Adding strictly correlated electrons to 6 sites of a triangular lattice

A finite lattice model has any number of electrons, at most one per site. Along two unit vectors at 60°, the sites are A (1,0), B (1,1), C (2,1), D (2,2), E (1,3), F (0,4):

  A
   B C
      D
     E
    F

The softened Coulomb pair energy 120/(r + 1) is rounded to w = 60, 44, 40, 33, 30, 26 at squared distances r² = 1, 3, 4, 7, 9, 13. For 0 ≤ x ≤ 0.8 the mean occupations are ρ = A 0.9, B 0.2 + x, C x, D x, E 0.4, F 0.9. A plan is a mixture of configurations (lists of occupied sites) with these means, and V(x) is the least mean repulsion of any plan.

The pair energies are
   B  C  D  E  F
A 60 44 33 30 26
B    60 44 40 33
C       60 44 33
D          60 40
E             60

Lower bounds. For a potential u on the sites, let c be the least of repulsion minus summed u over the 64 configurations. Averaging over a plan gives V(x) ≥ c + Σ u_i ρ_i(x), a line of slope u_B + u_C + u_D. Each u below is optimal at the stated x, and a configuration that attains c is in brackets.
1. At x = 0, u = (86, 93, 77, 73, 90, 86) has c = 119 − 265 = −146 (ABF) and Σuρ = 209.4 + 243x, so V ≥ 63.4 + 243x.
2. At x = 0.8, u = (163, 197, 197, 193, 190, 159) has c = 433 − 909 = −476 (ABCDF) and Σuρ = 405.2 + 587x, so V ≥ −70.8 + 587x.
3. Lines 1 and 2 cross at x ≈ 0.39, where u = (119, 137, 125, 121, 134, 119) has c = 236 − 496 = −260 (ABDF) and Σuρ = 295.2 + 383x, so V ≥ 35.2 + 383x.
4. Lines 1 and 3 cross at x ≈ 0.20, where u = (116, 133, 117, 113, 130, 119) has c = 249 − 498 = −249 (ABEF) and Σuρ = 290.1 + 363x, so V ≥ 41.1 + 363x.
5. Lines 2 and 3 cross at x ≈ 0.52, where u = (134, 167, 167, 147, 148, 126) has c = 278 − 616 = −338 (ABCE) and Σuρ = 326.6 + 481x, so V ≥ −11.4 + 481x.
6. Lines 1 and 4 cross at x ≈ 0.19, where u = (90, 107, 91, 87, 104, 93) has c = 130 − 301 = −171 (ABE) and Σuρ = 227.7 + 285x, so V ≥ 56.7 + 285x.
7. Lines 3 and 4 cross at x ≈ 0.30, where u = (116, 134, 118, 114, 130, 119) has c = 249 − 499 = −250 (ABEF) and Σuρ = 290.3 + 366x, so V ≥ 40.3 + 366x.
8. Lines 3 and 5 cross at x ≈ 0.48, where u = (130, 156, 144, 124, 137, 119) has c = 256 − 549 = −293 (ABCF) and Σuρ = 310.1 + 424x, so V ≥ 17.1 + 424x.
9. Lines 2 and 5 cross at x ≈ 0.56, where u = (160, 193, 193, 173, 174, 152) has c = 430 − 872 = −442 (ABCEF) and Σuρ = 389 + 559x, so V ≥ −53 + 559x.
10. Lines 1 and 6 cross at x ≈ 0.16, where u = (86, 96, 80, 76, 93, 86) has c = 119 − 268 = −149 (ABF) and Σuρ = 211.2 + 252x, so V ≥ 62.2 + 252x.
11. Lines 3 and 8 cross at x ≈ 0.44, where u = (119, 142, 130, 121, 134, 119) has c = 236 − 501 = −265 (ABDF) and Σuρ = 296.2 + 393x, so V ≥ 31.2 + 393x.
12. Lines 2 and 9 cross at x ≈ 0.64, where u = (163, 197, 197, 186, 183, 152) has c = 433 − 895 = −462 (ABCDF) and Σuρ = 396.1 + 580x, so V ≥ −65.9 + 580x.
13. Lines 8 and 11 cross at x ≈ 0.45, where u = (130, 153, 141, 121, 134, 119) has c = 256 − 543 = −287 (ABCF) and Σuρ = 308.3 + 415x, so V ≥ 21.3 + 415x.
14. Lines 9 and 12 cross at x ≈ 0.61, where u = (160, 194, 194, 183, 183, 152) has c = 430 − 883 = −453 (ABCEF) and Σuρ = 392.8 + 571x, so V ≥ −60.2 + 571x.

Upper bounds. At both ends, and wherever the highest line changes, a plan attains it:
x = 0: 0.4 AF + 0.3 AEF + 0.1 ABF + 0.1 AE + 0.1 BF costs 0.4·26 + 0.3·116 + 0.1·119 + 0.1·30 + 0.1·33 = 63.4.
Lines 1 and 10, x = 1.2/9 = 2/15: 0.3 AEF + 7/30 ABF + 2/15 ACF + 2/15 ADF + 0.1 AE + 0.1 BF costs 0.3·116 + (7/30)·119 + (2/15)·103 + (2/15)·99 + 0.1·30 + 0.1·33 = 95.8.
Lines 10 and 6, x = 5.5/33 = 1/6: 0.3 AEF + 4/15 ABF + 1/6 ACF + 1/6 ADF + 0.1 BE costs 0.3·116 + (4/15)·119 + (1/6)·103 + (1/6)·99 + 0.1·40 = 104.2.
Lines 6 and 4, x = 15.6/78 = 0.2: 0.2 ABF + 0.2 ACF + 0.2 ADF + 0.2 AEF + 0.1 ABE + 0.1 BEF costs 0.2·119 + 0.2·103 + 0.2·99 + 0.2·116 + 0.1·130 + 0.1·133 = 113.7.
Lines 4 and 7, x = 0.8/3 = 4/15: 4/15 ACF + 4/15 ADF + 0.2 ABEF + 0.1 ABE + 0.1 BEF + 1/15 ABF costs (4/15)·103 + (4/15)·99 + 0.2·249 + 0.1·130 + 0.1·133 + (1/15)·119 = 137.9.
Lines 7 and 3, x = 5.1/17 = 0.3: 0.3 ABEF + 0.3 ACF + 0.2 ADF + 0.1 ABE + 0.1 BDF costs 0.3·249 + 0.3·103 + 0.2·99 + 0.1·130 + 0.1·117 = 150.1.
Lines 3 and 11, x = 4/10 = 0.4: 0.3 ABDF + 0.2 ABEF + 0.2 ACF + 0.1 ACE + 0.1 ACEF + 0.1 BDF costs 0.3·236 + 0.2·249 + 0.2·103 + 0.1·118 + 0.1·237 + 0.1·117 = 188.4.
Lines 11 and 13, x = 9.9/22 = 0.45: 0.45 ABDF + 0.2 ACEF + 0.1 ABEF + 0.1 ACE + 0.1 BCF + 0.05 ACF costs 0.45·236 + 0.2·237 + 0.1·249 + 0.1·118 + 0.1·126 + 0.05·103 = 208.05.
Lines 13 and 8, x = 4.2/9 = 7/15: 7/15 ABDF + 7/30 ACEF + 0.1 ACE + 0.1 BCF + 1/15 ABEF + 1/30 ABCF costs (7/15)·236 + (7/30)·237 + 0.1·118 + 0.1·126 + (1/15)·249 + (1/30)·256 = 6449/30.
Lines 8 and 5, x = 28.5/57 = 0.5: 0.5 ABDF + 0.3 ACEF + 0.1 ABCF + 0.1 BCE costs 0.5·236 + 0.3·237 + 0.1·256 + 0.1·144 = 229.1.
Lines 5 and 9, x = 41.6/78 = 8/15: 7/15 ABDF + 0.2 ACEF + 0.1 ABCE + 0.1 BCEF + 1/15 ABCF + 1/15 ACDF costs (7/15)·236 + 0.2·237 + 0.1·278 + 0.1·270 + (1/15)·256 + (1/15)·236 = 3677/15.
Lines 9 and 14, x = 7.2/12 = 0.6: 0.4 ABDF + 0.2 ABCEF + 0.2 ACDF + 0.1 ABCE + 0.1 BCEF costs 0.4·236 + 0.2·430 + 0.2·236 + 0.1·278 + 0.1·270 = 282.4.
Lines 14 and 12, x = 5.7/9 = 19/30: 1/3 ABDF + 0.3 ABCEF + 1/6 ACDF + 0.1 BCDF + 1/15 ABCE + 1/30 ABDE costs (1/3)·236 + 0.3·430 + (1/6)·236 + 0.1·270 + (1/15)·278 + (1/30)·267 = 9043/30.
Lines 12 and 2, x = 4.9/7 = 0.7: 0.3 ABCEF + 0.2 ABCDF + 0.2 ABDF + 0.1 ABDE + 0.1 ACDF + 0.1 BCDF costs 0.3·430 + 0.2·433 + 0.2·236 + 0.1·267 + 0.1·236 + 0.1·270 = 340.1.
x = 0.8: 0.5 ABCDF + 0.2 ABCEF + 0.1 ABDE + 0.1 ABDEF + 0.1 BCDF costs 0.5·433 + 0.2·430 + 0.1·267 + 0.1·426 + 0.1·270 = 398.8.
Mixing neighbouring plans attains it in between, so V is exact throughout. Its greatest sag below its end-to-end chord is 44.08, and relative to that the largest gap was 60% with 2 lines, 9.8% with 3 or 4, 4.8% with 5 to 8, 1.0% with 9 to 11 and 0.39% with 12 or 13.

At a kink two potentials are optimal, so their difference stops a combination of counts n from fluctuating:
x | slope | in every optimal plan
2/15 | 243 → 252 | n(BCDE) = 1
1/6 | 252 → 285 | 11n(BCDE) + 7n(F) + 4n(A) = 22, and also n(ABCDE) = 2
0.2 | 285 → 363 | n(ABCDEF) = 3
4/15 | 363 → 366 | n(BCD) = 1
0.3 | 366 → 383 | 7n(CD) + 4n(E) + 3n(AB) = 10, and also n(CDE) = 1
0.4 | 383 → 393 | n(BC) = 1
0.45 | 393 → 415 | n(ABC) = 2
7/15 | 415 → 424 | n(BCDE) = 2
0.5 | 424 → 481 | 23n(CD) + 11n(BE) + 7n(F) + 4n(A) = 45, and also n(CD) = 1
8/15 | 481 → 559 | n(ABCDEF) = 4
0.6 | 559 → 571 | 10n(D) + 9n(E) + n(BC) = 11, and also n(DE) = 1
19/30 | 571 → 580 | n(ABCD) = 3
0.7 | 580 → 587 | n(DEF) = 2
For any bias b between 285 and 363, V(x) − bx is least at x = 0.2. Of the slope's overall rise of 344, the kinks where the total number is sharp carry 78 at x = 0.2 (three electrons) and 78 at x = 8/15 (four electrons).